Lower bounds from smaller clusters, for charges (−1, +3, −2, −1) of masses (3, 2, 1.5, 1) in a plane

Four point charges move in a continuous plane, with H = Σ pᵢ²/2mᵢ + Σᵢ<ⱼ qᵢqⱼ/rᵢⱼ and ħ = 1. Particles 1 to 4 have charges −1, +3, −2, −1 and masses 3, 2, 1.5, 1. E is the bottom of the spectrum, at zero total momentum. Labels such as 12 name groups of particles. Bound E by splitting H.

Bounds are rounded outwards (lower ones down, upper ones up), with each ν in the sums over pairs rounded down. Gaps, and percentages of them, come from the printed numbers.

If H is split into pieces, E is at least the sum of their ground energies. An attraction −g/r with kinetic energy νk²/2, where the momentum k is conjugate to the separation, has the ground energy −2g²/ν. An isolated pair has ν = 1/mᵢ + 1/mⱼ:
attracting pairs | g | ν | energy alone
12 | 3 | 5/6 | −21.6
23 | 6 | 7/6 | −432/7
24 | 3 | 1.5 | −12

Drop the repulsions (13, 14, 34) and divide each particle's kinetic energy equally among its attractions. Rounded down, the pairs get ν₁₂ = 0.5; ν₂₃ = 5/6; ν₂₄ = 7/6, so E ≥ −2[9/0.5 + 36/(5/6) + 9/(7/6)] ≥ −137.83. Better, particle 2 gives 0.33 to 12 and 0.67 to 23. Then ν₁₂ = 0.4983; ν₂₃ = 1.001; ν₂₄ = 1, and E ≥ −2[9/0.4983 + 36/1.001 + 9/1] ≥ −126.06.

At zero total momentum p₁ can be eliminated, and any combination Σcₙpₙ with cⱼ − cᵢ = 1 (and c₁ = 0) is conjugate to the separation of i and j. A semidefinite program picks
k₁₂ = p₂ + 0.803p₃ + 0.65p₄, ν₁₂ = 0.709
k₂₃ = −0.31p₂ + 0.69p₃ + 0.016p₄, ν₂₃ = 1.133
k₂₄ = −0.106p₂ − 0.043p₃ + 0.894p₄, ν₂₄ = 1.291
To three decimals, Σνk² is 0.832p₂² + 0.999p₃² + 1.332p₄² + 0.666p₂·p₃ + 0.666p₂·p₄ + 0.666p₃·p₄, and twice the kinetic energy is 0.833p₂² + p₃² + 1.333p₄² + 0.667p₂·p₃ + 0.667p₂·p₄ + 0.667p₃·p₄. Unrounded, the latter minus the former is positive semidefinite. So E ≥ −2[9/0.709 + 36/1.133 + 9/1.291] ≥ −102.88.

A triple can also keep part of a repulsion. Each takes a positive part of the kinetic form, which fixes its three ν (rounded here, with their shares of the isolated values; the rest of each is spent in triples that lack that pair). Its energy is at least inf (hφ)/φ for its Hamiltonian h and any φ > 0 (Barta). Here log φ is a polynomial of 255 terms in compactified distances, and Bernstein expansions verify the infimum. With optimized shares:
123: potential −2.43/r₁₂ − 4.86/r₂₃ + 2/r₁₃, with ν₁₂ = 0.6162 (74%), ν₂₃ = 0.9425 (81%), ν₁₃ = 0.6663 (67%). Its pair 23 alone would have −50.12, and the triple is above −53.321.
124: potential −0.57/r₁₂ − 0.96/r₂₄ + 1/r₁₄, with ν₁₂ = 0.2086 (25%), ν₂₄ = 0.5884 (39%), ν₁₄ = 0.3190 (24%). Its pair 24 alone would have −3.133, and the triple is above −3.190.
234: potential −1.14/r₂₃ − 2.04/r₂₄ + 2/r₃₄, with ν₂₃ = 0.2236 (19%), ν₂₄ = 0.8159 (54%), ν₃₄ = 0.6123 (37%). Its pair 23 alone would have −11.62, and the triple is above −11.777.
So E ≥ −53.321 − 3.190 − 11.777 ≥ −68.29.

From above, 200 correlated Gaussians give E ≤ −67.30, in ball arithmetic. Relative to that energy:
pieces | E ≥ | gap | seconds
pairs, equal shares | −137.83 | 105% | –
pairs, tuned shares | −126.06 | 87% | –
pairs, mixed momenta | −102.88 | 53% | 0.04
triples | −68.29 | 1.5% | 120
Thus −68.29 ≤ E ≤ −67.30, from the row for triples. Triples close 97% of the gap that pairs leave.

The rest is uncertified. The triples' own trial energies add up to −67.68, so up to about 62% of their gap comes from bounding them, and the rest from the splitting. With the repulsions dropped, the best triples would give about −102. In the Gaussian state the repulsion is 14.5 (13), 0.204 (14) and 0.422 (34), or 43% of the pairs' gap of 35.58. Each triple's mean in that state exceeds its bound. The last column is the loss, relative to |E|, of the best splitting without that triple and its copies.
triple | mean | excess, over all copies | loss without it
123 | −52.840 | 0.481 | 31%
124 | −2.957 | 0.233 | 3.4%
234 | −11.506 | 0.271 | 13%

The relaxations' optimal ⟨1/r⟩, beside the Gaussian state's:
pairs | coupling | pairs' optimum | triples' optimum | Gaussians
12 | −3 | 16.9 | 9.7 | 9.97
13 | +2 | dropped | 6.8 | 7.26
14 | +1 | dropped | 1.2 | 0.204
23 | −6 | 21.2 | 20 | 19.9
24 | −3 | 9.30 | 2.0 | 0.217
34 | +2 | dropped | 1.6 | 0.211